Three electrons on a sphere around a monopole

Three electrons move on a continuous sphere of radius R = 0.5 bohr, pierced evenly by five flux quanta (all Landau levels, no Zeeman term). In units of R and ħ²/mR², and with kinetic momenta π, H = Σ½πᵢ² + ΣV over three pairs, with V = 0.5/r along the chord r. E is the lowest level with S = 3/2, L = 9/2.

Bounds are rounded outwards (lower ones down, upper ones up). Gaps come from the printed numbers.

Shells l = 5/2, 7/2, 9/2, 11/2, … have energies 1.25, 4.75, 9.25, 14.75, … This symmetry first occurs in the configuration (5/2)³, and has 1, 2, 3, 3, 1, 6, 2, … multiplets at kinetic energies 3.75, 7.25, 10.75, 11.75, 14.25, 15.25, 17.25, … So r ≤ 2 gives E ≥ 3.75 + 3 × 0.25 = 4.5.

In Legendre polynomials 1/r = ΣPₖ and r = 4/3 − (4/5)P₁ − (4/21)P₂ − (4/45)P₃ − (4/77)P₄ − … By exchange symmetry and angular momentum J, that state and the first of some other symmetries have these numbers of pairs.
pair | J | ⟨1/r⟩ = ⟨P₀⟩ + ⟨P₁⟩ + … | ⟨r⟩ | S = 3/2, L = 9/2 | S = 1/2, L = 9/2 | S = 1/2, L = 11/2 | S = 3/2, L = 5/2
(5/2)², antisymmetric | 0 | 1 − 5/7 + 5/14 − 5/42 + 1/42 + … = 6/11 | 24/13 | 0 | 0 | 0 | 2/3
(5/2)², antisymmetric | 2 | 1 − 23/49 + 1/28 + 29/588 − 1/84 + … = 325/539 | 1700/1001 | 9/14 | 33/28 | 0 | 5/6
(5/2)², antisymmetric | 4 | 1 + 5/49 − 5/28 − 95/1764 − 1/252 + … = 4199/4851 | 1292/1001 | 33/14 | 9/28 | 3/2 | 3/2
(5/2)², symmetric | 3 | 1 − 11/49 − 29/196 + 79/1764 + 19/1764 + … = 1105/1617 | 1.5366 | 0 | 5/12 | 13/18 | 0
(5/2)², symmetric | 5 | 1 + 25/49 + 25/196 + 25/1764 + 1/1764 + … = 4199/2541 | 0.89959 | 0 | 13/12 | 7/9 | 0
For S = 3/2, L = 9/2, first order is 3.75 + 0.5 × (0.3876 + 2.0403), so E ≤ 4.964. Bazley's V ≥ Π(ΠV⁻¹Π)⁻¹Π, with Π projecting on this configuration, puts 1/⟨r⟩ for ⟨1/r⟩, giving 3.75 + 0.5 × (0.3785 + 1.8262) ≈ 4.852. The untouched levels start at 7.25, so E ≥ 4.852.

Projecting V + c on all products under a kinetic cut leaves the others above cut − 3c. For example 1/(V + 15.9) ≈ 0.0610 − 0.00168P₁ − 0.00155P₂ − 0.00145P₃ − … Against Rayleigh–Ritz there, relative to the Coulomb shift 1.20:
cut | multiplets | c | lower | upper | gap | time
10.75 | 3 | 1.9 | 4.939 | 4.955 | 1.3% | 20 ms
15.25 | 10 | 3.4 | 4.9466 | 4.9521 | 0.46% | 20 ms
19.75 | 22 | 4.9 | 4.9485 | 4.9514 | 0.24% | 50 ms
27.25 | 46 | 7.4 | 4.9498 | 4.9510 | 0.10% | 0.11 s
37.25 | 93 | 10.7 | 4.95019 | 4.95086 | 0.056% | 0.36 s
52.75 | 194 | 15.9 | 4.95048 | 4.95077 | 0.024% | 3.0 s
At the last cut c = 0 would give 4.94839. Altogether 4.95048 ≤ E ≤ 4.95077. In the trial state's main configurations, the projected (and trial) state has weight 0.997 (0.997) in (5/2)³ and 0.003 (0.003) in (5/2)²(7/2), and its pairs average P₁ ≈ −0.047 (−0.047), P₂ ≈ −0.133 (−0.133) and P₃ ≈ −0.027 (−0.027).

The same method encloses those other symmetries' lowest levels.
symmetry | first in | first order | lowest level | against E
S = 1/2, L = 9/2 | (5/2)³ | 3.75 + 0.5 × (0.7106 + 0.2782 + 0.2847 + 1.7902) ≈ 5.282 | [5.190, 5.218] | 0.23923 to 0.26752 above
S = 1/2, L = 11/2 | (5/2)³ | 3.75 + 0.5 × (1.2984 + 0.4935 + 1.2853) ≈ 5.289 | [5.206, 5.225] | 0.25523 to 0.27452 above
S = 3/2, L = 5/2 | (5/2)³ | 3.75 + 0.5 × (0.3636 + 0.5025 + 1.2984) ≈ 4.832 | [4.82559, 4.82593] | 0.12455 to 0.12518 below